The 5gδ level of an electron and the charges 5 and −2 at R = 5 bohr

An electron in ℝ³ has H = −½Δ − 5/r_A + 2/r_B in atomic units, with A and B fixed 5 apart. In ξ = (r_A+r_B)/5 and η = (r_B−r_A)/5, 5gδ has axial angular momentum m = 2, no node in ξ and 2 nodes in η. We enclose the 5gδ eigenvalue E.

Bounds are rounded outwards (lower ones down, upper ones up). Gaps and percentages come from the printed numbers, unless stated otherwise.

At R = 0 the level is the 5g state of charge 3, at −9/50. At large R, 5gδ becomes A's n = 5 parabolic state with n₁ = 0, n₂ = 2, at −1/2.

With E = −(2/25)p², 2r_Ar_B(H−E) splits into
X = −∂(ξ²−1)∂ + 4/(ξ²−1) + p²(ξ²−1) − 15ξ on ξ > 1 and Y = −∂(1−η²)∂ + 4/(1−η²) + p²(1−η²) − 35η on |η| < 1.
Let α be X's lowest eigenvalue, and β Y's third. Both grow with p, and they cancel at the p of 5gδ. So any p and λ with α ≥ λ ≥ −β prove E ≥ −(2/25)p², and the reverse inequalities prove the reverse.

For a lower bound take p = 1.55 and λ = −20.47, and put ν = 15/2p = 150/31 and x = 3.1(ξ−1). Expand in Laguerre functions, f = x e^(−x/2) Σ cₖLₖ⁽²⁾(x), whose squared norms go as the binomials C(k+2,2). X is the diagonal 6.2(k+3/2) − ν(ν−1) − 15, plus D†D with D = x d/dx + x/2 − 119/31, minus 6.2/(x+6.2). D†D is a sum of squares that link neighbouring k. The last term is −1 plus more squares, since f²x/(x+6.2) is the minimum of (f−d)² + xd²/6.2 over a second series d with coefficients dₖ. Dropping the squares that reach k ≥ 3 can only lower X + 20.47. It leaves a diagonal tail ≥ 13.7 and this form, exact in the proof and rounded here:
−4.804c₀² + 4.187c₁² + 45.57c₂² + (2.839c₀ + 3c₁)² + 3(1.839c₁ + 4c₂)² + (c₀ − d₀)² + 3(c₁ − d₁)² + 6(c₂ − d₂)² + 0.4839(d₀ − d₁)² + 1.935(d₁ − d₂)².
Gaussian elimination, here and below on the exact form, gives the pivots 1.48 (d₀), 3.58 (c₀), 5.23 (d₁), 5.13 (c₁), 7.09 (d₂), 3.73 (c₂). Each negative one counts an eigenvalue under λ, and with no negative pivot, α ≥ −20.47.

On series Σ (2l+1)uₗPₗ⁽²⁾(η) of associated Legendre functions, Y − 20.47 has the form Σ C(l+2,4)[(2l+1)(l²+l−55.47)uₗ² + 35(l+3)(uₗ−uₗ₊₁)² + 2.4025(l+3)(l+4)(uₗ−uₗ₊₂)²/(2l+3)]. Dropping the squares that reach l ≥ 10 leaves a tail ≥ 54.53 and this symmetric 8×8 band matrix:
l | diagonal | to l+1 | to l+2 | pivot
2 | −62.05 | −175 | −10.30 | −62.1
3 | −240.4 | −1050 | −56.06 | 253
4 | 130.3 | −3675 | −183.5 | −3986
5 | 4191 | −9800 | −465.7 | 7997
6 | 20785 | −22050 | −1009 | 9219
7 | 69576 | −44100 | −1959 | 14097
8 | 184971 | −80850 | – | 30983
9 | 299312 | – | – | 52934
With 2 negative pivots, β ≥ 20.47 and E ≥ −(2/25)(1.55)² ≥ −0.1922.

For an upper bound keep every square, but set the coefficients with k ≥ 3 or l ≥ 10 to zero, which can only raise α and β. At p = 1.54, λ = −20.6 and ν = 375/77, X + 20.6 gives
−5.008c₀² + 3.456c₁² + 43.87c₂² + (2.870c₀ + 3c₁)² + 3(1.870c₁ + 4c₂)² + 6(0.8701c₂)² + (c₀ − d₀)² + 3(c₁ − d₁)² + 6(c₂ − d₂)² + 0.4870(d₀ − d₁)² + 1.948(d₁ − d₂)² + 4.870d₂²,
which is about −8.7 at (d₀, c₀, d₁, c₁, d₂, c₂) = (5, 9, −2, −4, 0, 1), so α < −20.6. Y − 20.6 gives Σ C(l+2,4)[(2l+1)(l²+l−55.6)uₗ² + 35(l+3)(uₗ−uₗ₊₁)² + 2.3716(l+3)(l+4)(uₗ−uₗ₊₂)²/(2l+3)]:
l | diagonal | to l+1 | to l+2 | pivot
2 | −62.84 | −175 | −10.16 | −62.8
3 | −245.7 | −1050 | −55.34 | 242
4 | 110.3 | −3675 | −181.1 | −4207
5 | 4134 | −9800 | −459.7 | 7754
6 | 20651 | −22050 | −996.1 | 8694
7 | 69299 | −44100 | −1934 | 10416
8 | 187954 | −80850 | – | −21462
9 | 442885 | – | – | 815901
With 3 negative pivots, β < 20.6 and E < −0.1897.

Keeping N Laguerre and L Legendre terms, and tuning p, gives these bounds on E. The spreads are the distances between the two bounds on α, and on β, at the true p.
N | L | α spread | β spread | lower | upper | gap/(−E) | time
0 | 0 | – | – | −2.22 | none | – | 6 ms
2 | 4 | 1 | 20 | −0.463 | −0.136 | 171% | 7 ms
2 | 6 | 1 | 4 | −0.228 | −0.182 | 24% | 7 ms
3 | 8 | 0.03 | 0.04 | −0.19184 | −0.19127 | 0.30% | 7 ms
4 | 10 | 1×10⁻⁵ | 7×10⁻⁵ | −0.19140877 | −0.19140804 | 0.00038% | 8 ms
5 | 12 | 2×10⁻⁷ | 4×10⁻⁸ | −0.1914081271 | −0.1914081253 | 9.4×10⁻⁷% | 9 ms
The first row, with no squares, solves 6p + 7.5/p − 56.25/p² = 31. With long cuts but one whole group of squares omitted, the bound is −1.22 without 35(1−η) (537% too low), −0.229 without D†D (20% too low), −0.210 without p²(1−η²) (9.7% too low) and −0.1955 without the differences of the dₖ (2.1% too low).

Uncertified, the eigenfunctions of X and Y for 5gδ have ⟨ξ⟩ = 2.954, ⟨ξ²⟩ = 9.545, ⟨η⟩ = 0.182 and ⟨η²⟩ = 0.264. So ⟨1/r_A⟩ = (2/5)(2.954 + 0.182)/(9.545 − 0.264) = 0.135, ⟨1/r_B⟩ = (2/5)(2.954 − 0.182)/(9.545 − 0.264) = 0.119. Their unrounded values give ⟨−½Δ⟩ = 0.246 and, by the virial theorem, dE/dR = −0.011.

Stretching the pair in 5gδ, cuts that reach a gap of 0.01% before rounding give:
R | p | N | L | E
2.5 | 0.75 | 4 | 8 | [−0.17790, −0.17789]
5 | 1.5 | 4 | 9 | [−0.19143, −0.19140]
8 | 2.8 | 3 | 11 | [−0.23921, −0.23919]
12 | 4.7 | 3 | 13 | [−0.30959, −0.30956]
20 | 8.8 | 2 | 17 | [−0.38712, −0.38710]
40 | 19 | 2 | 23 | [−0.44638, −0.44635]